The ground-state spin of Fe₁₀Cr₂ as a 12-site fragment of the face-centred cubic lattice

Sites 1, 3…7, 9, 10, 11, 12 are Fe³⁺ (s = 5/2); sites 2, 8 are Cr³⁺ (s = 3/2). H = Σ J Sᵢ·Sⱼ over 20 bonds (model values, cm⁻¹):
J = 60 on 3–6, 3–7, 6–11
J = 30 on 7–11
J = 20 on 3–4, 3–5, 4–7, 5–7, 6–9, 6–10, 9–11, 10–11
J = 12 on 1–2, 2–3, 2–4, 2–5, 6–8, 8–9, 8–10, 8–12
Without diagonalizing, which total spin from 0 to 28 has the least energy E(S)? M is the total Sᶻ.

Bounds, including those in the coupled state's steps, are rounded outwards (lower ones down, upper ones up). Differences and the percentage come from the printed bounds.

Lieb–Mattis fails on the loop 2–3–4–2, with its 3 antiferromagnetic bonds. A best collinear state turns 2, 6, 7, 9, 10, 12 down and frustrates 3–4, 3–5, 6–9, 6–10, for an energy −2672.5 + 2×500 = −1672.5 and |M| = 0.

S(A) sums the spins on the sites A, and a ⊗ b → c gives the sizes of two spins and of their sum. In a coupled state Sᵢ acts as gᵢS(A) (projection theorem), with g = 1 at first. Joining A to B adds the energy K times the product S(A)·S(B), where K = Σ J gᵢgⱼ over the bonds between them:
  Align S(1,5) to 5: g = 1/2.
  Align S(4,11) to 5: g = 1/2.
  Align S(6,7) to 5: g = 1/2.
  Align S(9,10,12) to 15/2: g = 1/3.
  S₃ with S(6,7), 5/2 ⊗ 5 → 5/2: product (8.75 − 8.75 − 30)/2 = −15, K = 2×60×(1/2) = 60, energy −900; g scales by (8.75 − 15)/8.75 = −5/7 and 12/7.
  S(3,6,7) with S(4,11), 5/2 ⊗ 5 → 5/2: product (8.75 − 8.75 − 30)/2 = −15, K = 20×(−5/7)×(1/2) + 60×(1/2)×(6/7) + 20×(1/2)×(6/7) + 30×(1/2)×(6/7) = 40, energy −600; g scales by (8.75 − 15)/8.75 = −5/7 and 12/7.
  S₈ with S(9,10,12), 3/2 ⊗ 15/2 → 6: product (42 − 3.75 − 63.75)/2 = −12.75, K = 3×12×(1/3) = 12, energy −153; g scales by (3.75 − 12.75)/42 = −3/14 and 17/14.
  S(1,5) with S(3,4,6,7,11), 5 ⊗ 5/2 → 15/2: product (63.75 − 30 − 8.75)/2 = 12.5, K = 20×(1/2)×(25/49) + 20×(−30/49)×(1/2) = −50/49, energy −625/49; g scales by (30 + 12.5)/63.75 = 2/3 and 1/3.
  S₂ with S(8,9,10,12), 3/2 ⊗ 6 → 15/2: product (63.75 − 3.75 − 42)/2 = 9, K = 0, energy 0; g scales by (3.75 + 9)/63.75 = 1/5 and 4/5.
  S(1,3…7,11) with S(2,8,9,10,12), 15/2 ⊗ 15/2 → 0: product (0 − 63.75 − 63.75)/2 = −63.75, K = 2×12×(1/5)×(1/3) + 12×(25/147)×(1/5) + 12×(1/5)×(2/7) + 12×(−10/49)×(−6/35) + 2×20×(−10/49)×(34/105) + 2×20×(2/7)×(34/105) = 4292/1029, energy < −265.9.
So min E ≤ −900 − 600 − 153 − 625/49 − 265.9 < −1931.6, with S = 0. A matrix-product state certifies E(0) ≤ −2034.8. Any sector with a lower bound above that is out.

Split H − 100M into solvable pieces, whose minima add up to a lower bound. M′ is a piece's own M:
  6 S₂·S₄ − 17M′ is least at 3/2 ⊗ 5/2 → 2: 6×(−3.25) − 17×2 = −53.5; likewise S₂·S₅, S₈·S₉ and S₈·S₁₀
  16 S₃·S₆ is least at 5/2 ⊗ 5/2 → 0: 16×(−8.75) = −140
  10 S₇·S₁₁ is least at 5/2 ⊗ 5/2 → 0: 10×(−8.75) = −87.5
  6 S₂·S(1,4) − 33M′ is least at 3/2 ⊗ 5 → 9/2: 6×(−4.5) − 33×(9/2) = −175.5; likewise S₂·S(1,5), S₈·S(9,12) and S₈·S(10,12)
  12 S₃·S(2,6) is least at 5/2 ⊗ 4 → 3/2: 12×(−12.5) = −150; likewise S₆·S(3,8)
  10 S(3,4,7)² − 50M′ is least at spin 3/2: 10×3.75 − 50×(3/2) = −37.5; likewise S(3,5,7)², S(6,9,11)² and S(6,10,11)²
  20 S(3,11)·S(6,7) is least at 5 ⊗ 5 → 0: 20×(−30) = −600
Bonds in several pieces get their full J: 2×6 = 12 on 1–2, 2–4; 20 + 16 + 2×12 = 60 on 3–6; 3×20 = 60 on 3–7; 20 + 10 = 30 on 7–11 (and bonds equivalent by symmetry). The pieces' fields total 2×33 = 66 on 1, 12; 2×33 + 2×17 = 100 on 2, 8; 2×50 = 100 on 3, 6, 7, 11; 50 + 33 + 17 = 100 on 4, 5, 9, 10. The field missing on single spins costs at most 2×34×(5/2) = 170. Subtract the squares' s(s+1) terms, 1050. The sum is −4×53.5 − 140 − 87.5 − 4×175.5 − 2×150 − 4×37.5 − 600 − 170 − 1050 = −3413.5, so at M = S, E(S) ≥ −3413.5 + 100S. That reaches −2034.8 at S ≈ 13.79, and excludes S ≥ 14.

A moment bound minimizes ⟨H⟩ requiring only ⟨O†O⟩ ≥ 0 for spin polynomials O of a given degree (at degree 3, scalars and vectors on connected sites), and that S² acts as S(S+1) in the moments used. Optimality adds two facts about a sector's lowest state: ⟨[H, Sᵢ·Sⱼ×Sₖ]⟩ = 0, and ⟨[O, [H, O]]⟩ ≥ 0 for O = Σ c Sᵢ·Sⱼ. Certified bounds on E(S) (costs are for S = 0), with a dash where one wasn't run:
S | multiplets | degree 1 (26 moments, <0.1 s) ≥ | degree 2 (654, 0.7 s) ≥ | + optimality (654, 1 s) ≥ | + degree 3 (2608, 8 s) ≥ | trial ≤
0 | 1,001,846 | −2494.4 | −2063.6 | −2054.2 | −2036.3 | −2034.8
1 | 2,920,476 | −2493.6 | −2063.2 | −2054.1 | −2036.1 | −2034.0
2 | 4,595,436 | −2491.9 | −2062.0 | −2053.3 | −2035.3 | −2032.2
3 | 5,900,566 | −2489.2 | −2060.1 | −2051.8 | −2033.7 | –
4 | 6,757,290 | −2485.7 | −2057.3 | −2049.4 | −2031.4 | –
5 | 7,141,520 | −2481.1 | −2053.5 | −2046.0 | −2028.2 | –
6 | 7,081,656 | −2475.5 | −2048.5 | −2041.4 | −2024.1 | –
7 | 6,648,816 | −2468.6 | −2042.0 | −2035.4 | – | −2008.2
8 | 5,941,816 | −2460.4 | −2033.5 | – | – | –
9 | 5,070,176 | −2450.8 | −2022.1 | – | – | –
10 | 4,138,344 | −2439.6 | −2007.0 | – | – | –
11 | 3,233,616 | −2426.7 | −1985.0 | – | – | –
12 | 2,419,096 | −2410.2 | −1939.8 | – | – | –
13 | 1,731,816 | −2373.9 | −1871.2 | – | – | –
The spins not listed are already excluded.

Degree 1 removes none; degree 2 removes S = 8 to 13; optimality removes none; degree 3 removes S = 3 to 6. E(0) is enclosed to 1.5 cm⁻¹ (0.074% of 2034.8). The bounds don't decide among S = 0, 1, 2 and 7. The trial energy for S = 1 is 0.8 cm⁻¹ above that for 0, and E(1) is enclosed to 2.1.

Uncertified, symmetrized ⟨Sᵢ·Sⱼ⟩ at S = 0 in the last relaxation (trial state in brackets), for one bond of each symmetry class: −4.33 (−4.33) on 1–2, −1.23 (−1.24) on 2–3, −4.01 (−4.02) on 2–4, 0.40 (0.47) on 3–4, −7.48 (−7.49) on 3–6, −6.42 (−6.43) on 3–7, −3.95 (−3.98) on 4–7, −6.88 (−6.87) on 7–11.